Pair creation of bosons on a star with five arms

The a are boson annihilation operators. Enclose the lowest eigenvalue E₀ of
  (a) H = 22a₁†a₁ + 11a₂†a₂ + 11a₃†a₃ + 11a₄†a₄ + 11a₅†a₅ + 11a₆†a₆ + (4a₁a₂ + 4a₁a₃ + 4a₁a₄ + 4a₁a₅ + 4a₁a₆ + h.c.)
  (b) H = 7a₁†a₁ + 5a₂†a₂ + 5a₃†a₃ + 5a₄†a₄ + 5a₅†a₅ + 5a₆†a₆ + (a₁a₂ + a₁a₃ + a₁a₄ + a₁a₅ + a₁a₆ + h.c.)
  (c) H = 6a₁†a₁ + 6a₂†a₂ + 6a₃†a₃ + 6a₄†a₄ + 6a₅†a₅ + 6a₆†a₆ + (a₁a₂ + a₁a₃ + a₁a₄ + a₁a₅ + a₁a₆ + h.c.)

Bounds are rounded outwards (lower ones down, upper ones up). Percentages come from the rounded numbers as printed.

(a) Write |A|² for A†A, and share each pair term between the squares of its two sites:
  |8a₁ + a₂† + a₃† + a₄† + a₅† + a₆†|² = 5 + 64a₁†a₁ + a₂†a₂ + a₃†a₃ + a₄†a₄ + a₅†a₅ + a₆†a₆ + (8a₁a₂ + 8a₁a₃ + 8a₁a₄ + 8a₁a₅ + 8a₁a₆ + a₃†a₂ + a₄†a₂ + a₅†a₂ + a₆†a₂ + a₄†a₃ + a₅†a₃ + a₆†a₃ + a₅†a₄ + a₆†a₄ + a₆†a₅ + h.c.)
  |a₁† + 6a₂|² = 1 + a₁†a₁ + 36a₂†a₂ + (6a₁a₂ + h.c.)
  |a₁† + 6a₃|² = 1 + a₁†a₁ + 36a₃†a₃ + (6a₁a₃ + h.c.)
  |a₁† + 6a₄|² = 1 + a₁†a₁ + 36a₄†a₄ + (6a₁a₄ + h.c.)
  |a₁† + 6a₅|² = 1 + a₁†a₁ + 36a₅†a₅ + (6a₁a₅ + h.c.)
  |3a₁† + 20a₆|² = 9 + 9a₁†a₁ + 400a₆†a₆ + (60a₁a₆ + h.c.)
Subtracting these from H with weights 5/16, 1/4, 1/4, 1/4, 1/4, 1/40 leaves R, where
  80R = −223 + 62a₁†a₁ + 135a₂†a₂ + 135a₃†a₃ + 135a₄†a₄ + 135a₅†a₅ + 55a₆†a₆ − (25a₃†a₂ + 25a₄†a₂ + 25a₅†a₂ + 25a₆†a₂ + 25a₄†a₃ + 25a₅†a₃ + 25a₆†a₃ + 25a₅†a₄ + 25a₆†a₄ + 25a₆†a₅ + h.c.).
The quadratic part of 80R is 62|a₁|² + (5/11)|−5a₂ − 5a₃ − 5a₄ − 5a₅ + 11a₆|² + (80/187)|17a₂ − 5a₃ − 5a₄ − 5a₅|² + (40/51)|12a₃ − 5a₄ − 5a₅|² + (40/21)|7a₄ − 5a₅|² + (320/7)|a₅|², so E₀ ≥ −2.7875.

For an upper bound, take (9 − a₁†a₂† − a₁†a₃† − a₁†a₄† − a₁†a₅† − a₁†a₆†)|0⟩. With amplitudes v₀ and vᵢⱼ, pair couplings g and frequencies ω, the energy is 2v₀Σ gᵢⱼvᵢⱼ + Σ (ωᵢ + ωⱼ)vᵢⱼ² over the squared norm. So ⟨H⟩ = [18·(−20) + 33 + 33 + 33 + 33 + 33]/86 = −195/86 ≤ −2.2674.

Hence −2.7875 ≤ E₀ ≤ −2.2674, a gap of 23% of the trial energy's depth below the vacuum (at 0). Numerically (uncertified) E₀ ≈ −2.6346, so the upper bound has 71% of the slack.

(b) Take
  |12a₁ + a₂† + a₃† + a₄† + a₅† + a₆†|² = 5 + 144a₁†a₁ + a₂†a₂ + a₃†a₃ + a₄†a₄ + a₅†a₅ + a₆†a₆ + (12a₁a₂ + 12a₁a₃ + 12a₁a₄ + 12a₁a₅ + 12a₁a₆ + a₃†a₂ + a₄†a₂ + a₅†a₂ + a₆†a₂ + a₄†a₃ + a₅†a₃ + a₆†a₃ + a₅†a₄ + a₆†a₄ + a₆†a₅ + h.c.)
  |a₁† + 8a₂|² = 1 + a₁†a₁ + 64a₂†a₂ + (8a₁a₂ + h.c.)
  |a₁† + 8a₃|² = 1 + a₁†a₁ + 64a₃†a₃ + (8a₁a₃ + h.c.)
  |a₁† + 8a₄|² = 1 + a₁†a₁ + 64a₄†a₄ + (8a₁a₄ + h.c.)
  |a₁† + 8a₅|² = 1 + a₁†a₁ + 64a₅†a₅ + (8a₁a₅ + h.c.)
  |a₁† + 8a₆|² = 1 + a₁†a₁ + 64a₆†a₆ + (8a₁a₆ + h.c.)
Subtracting these from H with weights 1/24, 1/16, 1/16, 1/16, 1/16, 1/16 leaves R, where
  48R = −25 + 33a₁†a₁ + 46a₂†a₂ + 46a₃†a₃ + 46a₄†a₄ + 46a₅†a₅ + 46a₆†a₆ − (2a₃†a₂ + 2a₄†a₂ + 2a₅†a₂ + 2a₆†a₂ + 2a₄†a₃ + 2a₅†a₃ + 2a₆†a₃ + 2a₅†a₄ + 2a₆†a₄ + 2a₆†a₅ + h.c.).
Its quadratic part is diagonally dominant, hence nonnegative, so E₀ ≥ −25/48 ≥ −0.5209.

For an upper bound, take (12 − a₁†a₂† − a₁†a₃† − a₁†a₄† − a₁†a₅† − a₁†a₆†)|0⟩. So ⟨H⟩ = [24·(−5) + 12 + 12 + 12 + 12 + 12]/149 = −60/149 ≤ −0.4026.

Hence −0.5209 ≤ E₀ ≤ −0.4026, a gap of 29% of the trial energy's depth below the vacuum (at 0). Numerically E₀ ≈ −0.4322, so the lower bound has 75% of the slack.

(c) Take
  |10a₁ + a₂† + a₃† + a₄† + a₅† + a₆†|² = 5 + 100a₁†a₁ + a₂†a₂ + a₃†a₃ + a₄†a₄ + a₅†a₅ + a₆†a₆ + (10a₁a₂ + 10a₁a₃ + 10a₁a₄ + 10a₁a₅ + 10a₁a₆ + a₃†a₂ + a₄†a₂ + a₅†a₂ + a₆†a₂ + a₄†a₃ + a₅†a₃ + a₆†a₃ + a₅†a₄ + a₆†a₄ + a₆†a₅ + h.c.)
  |a₁† + 10a₂|² = 1 + a₁†a₁ + 100a₂†a₂ + (10a₁a₂ + h.c.)
  |a₁† + 10a₃|² = 1 + a₁†a₁ + 100a₃†a₃ + (10a₁a₃ + h.c.)
  |a₁† + 10a₄|² = 1 + a₁†a₁ + 100a₄†a₄ + (10a₁a₄ + h.c.)
  |a₁† + 10a₅|² = 1 + a₁†a₁ + 100a₅†a₅ + (10a₁a₅ + h.c.)
  |a₁† + 10a₆|² = 1 + a₁†a₁ + 100a₆†a₆ + (10a₁a₆ + h.c.)
Subtracting these from H with weights 1/20, 1/20, 1/20, 1/20, 1/20, 1/20 leaves R, where
  20R = −10 + 15a₁†a₁ + 19a₂†a₂ + 19a₃†a₃ + 19a₄†a₄ + 19a₅†a₅ + 19a₆†a₆ − (a₃†a₂ + a₄†a₂ + a₅†a₂ + a₆†a₂ + a₄†a₃ + a₅†a₃ + a₆†a₃ + a₅†a₄ + a₆†a₄ + a₆†a₅ + h.c.).
Its quadratic part is diagonally dominant, hence nonnegative, so E₀ ≥ −1/2 = −0.5.

For an upper bound, take (12 − a₁†a₂† − a₁†a₃† − a₁†a₄† − a₁†a₅† − a₁†a₆†)|0⟩. So ⟨H⟩ = [24·(−5) + 12 + 12 + 12 + 12 + 12]/149 = −60/149 ≤ −0.4026.

Hence −0.5 ≤ E₀ ≤ −0.4026, a gap of 24% of the trial energy's depth below the vacuum (at 0). Numerically E₀ ≈ −0.4322, so the lower bound has 70% of the slack.